Weighted clusters for the transverse-field Ising ferromagnet on the Union Jack lattice, J = (−1, −1), h = 2.5

Spins 1/2 with Pauli matrices X, Y, Z sit on the infinite Union Jack lattice (the dual of the tiling 4.8²). Its 2D cell has two sites (A, B), and A(1,0) is A shifted by (1,0) cells. Each cell's six bonds form two symmetry classes:
class 1, J₁ = −1: A–A(1,0), A–A(0,1) (making a connected net)
class 2, J₂ = −1: A–B, A–B(1,0), A–B(0,−1), A–B(1,−1) (making a connected net)
H = Σ J ZᵢZⱼ − h Σ Xᵢ counts each bond once, with h = 2.5. Bound the ground-state energy per site, e.

Bounds are rounded outwards (lower ones down, upper ones up). Gaps and percentages come from the printed numbers.

Let z₁, z₂ be the means of ⟨ZZ⟩ over each class and x(A), x(B) those of ⟨X⟩ over each letter's sites. Then e = −z₁ − 2z₂ − 1.25 x(A) − 1.25 x(B). A site's X term anticommutes with its half of its bonds, of norm 4 at an A site and 2 at a B site. Their squares add, so e ≥ −(1/2)√(2.5² + 4²) − (1/2)√(2.5² + 2²) ≥ −3.9593.

Any state bounds e from above. These repeat a unit along the given cell vectors, perhaps with commuting or disjoint gates on top, so that interval arithmetic can evaluate them on the infinite lattice.
optimized unit | repeated by | e ≤
two unentangled spins | (1,0) (0,1) | −3.5678
two spins with 6 commuting gates exp(−iθSᶻSᶻ), one a bond, in local axes | (1,0) (0,1) | −3.5717
one 16-site cluster | (2,2) (2,−2) | −3.5707
one 16-site cluster joined by three 4-site gates | (2,2) (2,−2) | −3.5717

For Anderson's cluster bound, spread one cell's total couplings, −2 for z₁, −4 for z₂, −2.5 for x(A) and −2.5 for x(B), over the matching terms in a cluster, to make an operator W. Averaged over its symmetry copies, ⟨W⟩ = 2e in the ground state, so e ≥ λ/2 for its lowest eigenvalue λ. The weights can be tuned, and other terms added with weights that cancel over equivalent places, since neither changes that average. These are six of 50 clusters tried with tuned weights, each the best trade-off of bound and simplicity in its size range, except II, picked as a weaker contrast:
I, B with its four neighbours: B, A, A(−1,0), A(0,1), A(−1,1)
II, a triangle with two of its eleven neighbours: A, B, A(0,1), A(0,−1), A(0,2)
III, a triangle with four of its eleven neighbours: A, B, A(0,1), A(−1,0), A(−1,1), A(0,−1), A(0,2)
IV, A with its eight neighbours: A, B, B(1,0), B(0,−1), B(1,−1), A(1,0), A(−1,0), A(0,1), A(0,−1)
V, a class-1 bond with six of its twelve neighbours and two further sites: A, A(1,0), B(1,0), B(1,−1), A(0,1), A(0,−1), A(1,1), A(1,−1), B(1,1), B(1,−2)
VI, a class-1 square with eight of its 17 neighbours: A, A(1,0), A(1,1), A(0,1), B, B(2,0), B(1,1), B(1,−1), B(0,1), B(0,−1), B(2,1), B(2,−1)

The table has certified lower bounds on e, with the number of free weights in brackets. The gap is from a row's best bound to the best trial state's energy, relative to that energy's magnitude, 3.5717.
cluster | sites | bonds by class | equal weights | tuned weights | added pair terms | added three-site terms | gap | seconds
I | 5 | 4+4 | −3.5971 | none free | none free | none free | 0.71% | <0.1
II | 5 | 3+2 | −3.7166 | −3.6111 (2) | −3.6054 (4) | −3.6054 (6) | 0.94% | 0.1
III | 7 | 6+4 | −3.6770 | −3.5808 (6) | −3.5789 (17) | −3.5788 (58) | 0.20% | 0.5
IV | 9 | 4+12 | −3.6160 | −3.5756 (2) | −3.5751 (4) | −3.5750 (11) | 0.092% | 0.5
V | 10 | 7+12 | −3.6098 | −3.5761 (6) | −3.5754 (20) | −3.5753 (90) | 0.10% | 7
VI | 12 | 4+12 | −3.6047 | −3.5768 (2) | −3.5761 (10) | not run | 0.12% | 2
On IV, tuned weights close 91% of the gap from −3.6160, added pair terms 1.1% and added three-site terms 0.23%.

Number the sites of III from 1 to 7. Each row's terms share its weight evenly.
for | terms | equal weight | mean in a ground state of that W | tuned weight
z₁ | 1–3 | −1/3 | 0.922 | −0.5
z₁ | 1–4, 3–5 | −2/3 | 0.915 | −0.7
z₁ | 1–6, 3–7 | −2/3 | 0.585 | −0.6
z₁ | 4–5 | −1/3 | 0.909 | −0.2
z₂ | 1–2, 2–3 | −2 | 0.803 | −2.2
z₂ | 2–4, 2–5 | −2 | 0.798 | −1.8
x(A) | 1, 3 | −5/6 | 0.280 | −1.4
x(A) | 4, 5 | −5/6 | 0.308 | −0.9
x(A) | 6, 7 | −5/6 | 0.801 | −0.2
x(B) | 2 | −2.5 | 0.554 | −2.5
Equal weights let x(A) be 0.280 on site 1 but 0.801 on the equivalent site 6. Tuning gives these two terms the weights −0.70 and −0.10, and both means become 0.365 in a mixture of the tuned W's lowest states. With these rounded weights, interval Cholesky factorization proves W ≥ −7.1619, so e ≥ −3.5810. The table's −3.5808 comes from a separate certificate, with the weights tuned to seven decimals.

The best lower bound is the table's entry for IV with added three-site terms, whose certificate isn't printed. So −3.5750 ≤ e ≤ −3.5717, which is 0.0039 to 0.0072 below the unentangled state's −3.5678. Quantum Monte Carlo on 968 sites at temperature 1/10 gives an uncertified −3.5732 ± 0.0007.
uncertified mean | optimum of cluster IV | best trial state | difference × coefficient in e
z₁ | 0.8777 | 0.8842 | −0.0065
z₂ | 0.7778 | 0.7835 | −0.0114
x(A) | 0.3490 | 0.3392 | 0.0123
x(B) | 0.5643 | 0.5573 | 0.0088
The last column adds up to 0.0032, which differs from cluster IV's gap of 0.0033 owing to rounding.

Retuning cluster IV, without added terms, at other values of h gives these bounds, beside its uncertified means:
h | e ≥ | z₁ | z₂ | x(A) | x(B)
1 | −3.0934 | 0.98 | 0.96 | 0.13 | 0.24
1.5 | −3.2092 | 0.96 | 0.92 | 0.19 | 0.36
2 | −3.3699 | 0.93 | 0.85 | 0.27 | 0.46
3 | −3.8280 | 0.80 | 0.68 | 0.45 | 0.66
3.5 | −4.1303 | 0.69 | 0.57 | 0.56 | 0.75
4.5 | −4.8790 | 0.45 | 0.35 | 0.77 | 0.89
Used as a trial state at another h, the original ground state has energy e + (−0.5 x(A) − 0.5 x(B))(h − 2.5), which can't be below that row's bound. Since e ≤ −3.5717, h = 3 gives 0.5 x(A) + 0.5 x(B) ≤ (−3.8280 + 3.5717)/(−0.5) ≤ 0.513 and h = 2 gives 0.5 x(A) + 0.5 x(B) ≥ (−3.3699 + 3.5717)/0.5 ≥ 0.403.